Proving the ground-state spin of a seven-site cluster with nine bonds as a site energy varies

The seven sites have one orbital each, and the nine bonds are 1–2–3–4–5–6, 2–5, 2–6, 2–7 and 4–6. The Hamiltonian is H = −t Σ hᵢⱼ + U Σ nᵢ↑nᵢ↓, where hᵢⱼ = Σσ (c†ᵢσ cⱼσ + h.c.) hops along a bond. Here t = 1 and U = 8, so energies are in units of t.

Let H(λ) be this Hamiltonian with the energy of site 4 raised by λ. E(S) is the finite model's lowest energy with seven electrons and total spin S. Which spin is lowest at each point of 1 ≤ λ ≤ 4?

Lower bounds are rounded down, intervals where the spin is proved are rounded inwards, and those that contain a crossing outwards. Percentages come from the printed intervals.

Values on a grid prove nothing in between, but each E is a minimum of functions linear in λ, and so is concave. It therefore lies above the chord through any two lower bounds, between their points, and below the straight line ⟨H(λ)⟩ of any one trial state, whose slope is that state's occupation of the shifted sites. The lower bounds below come from verified Cholesky factorizations (the numbers of multiplets are 784 for S = 1/2 and 392 for S = 3/2; 0.7 s in all), and the lines from the lowest state at each point, rounded upwards.

λ | E(1/2) ≥ | line above E(1/2) | E(3/2) ≥ | line above E(3/2) | other spins ≥
1 | −1.2939 | −2.2892 + 0.9955λ | −1.2576 | −2.2236 + 0.9662λ | −0.5721
2 | −0.3082 | −2.2587 + 0.9754λ | −0.3042 | −2.1831 + 0.9396λ | 0.4050
2.4 | 0.0801 | −2.238 + 0.966λ | 0.0691 | −2.1545 + 0.9266λ | 0.7898
4 | 1.5865 | −2.0566 + 0.9108λ | 1.4968 | −1.902 + 0.8498λ | 2.2591

The lines above E(3/2) from λ = 2.4 and 4 meet at λ ≈ 3.28776, at a height of 0.8919. The nearest rival chord, under E(1/2), is at 0.9159 there and clears both ends too, so S = 3/2 on that whole interval. Between λ = 2 and 2.4, the chord under E(3/2) minus the line −2.2587 + 0.9754λ above E(1/2) goes from 0.0037 to −0.01316, which gives S = 1/2 from 2 up to 2.08. Between λ = 2.4 and 2, the chord under E(1/2) minus the line −2.1545 + 0.9266λ above E(3/2) goes from 0.01076 to −0.0069, which gives S = 3/2 from 2.4 down to 2.157. The points were chosen one at a time, each near the middle of a long stretch that was still open. Using every interval's chords and the lines from its two ends, they decide this much:

point added | proved | share of the range left open
1 and 4 | S = 1/2 on (1, 1.46); S = 3/2 on (3.2, 4) | 58%
2 | S = 1/2 on (1, 2.04); S = 3/2 on (2.56, 4) | 17%
2.4 | S = 1/2 on (1, 2.08); S = 3/2 on (2.14, 4) | 2.0%

The doublet and the quartet cross somewhere in 2.08 ≤ λ ≤ 2.14. At λ = 2 their lines' slopes are 0.9754 and 0.9396, so raising λ favours the quartet.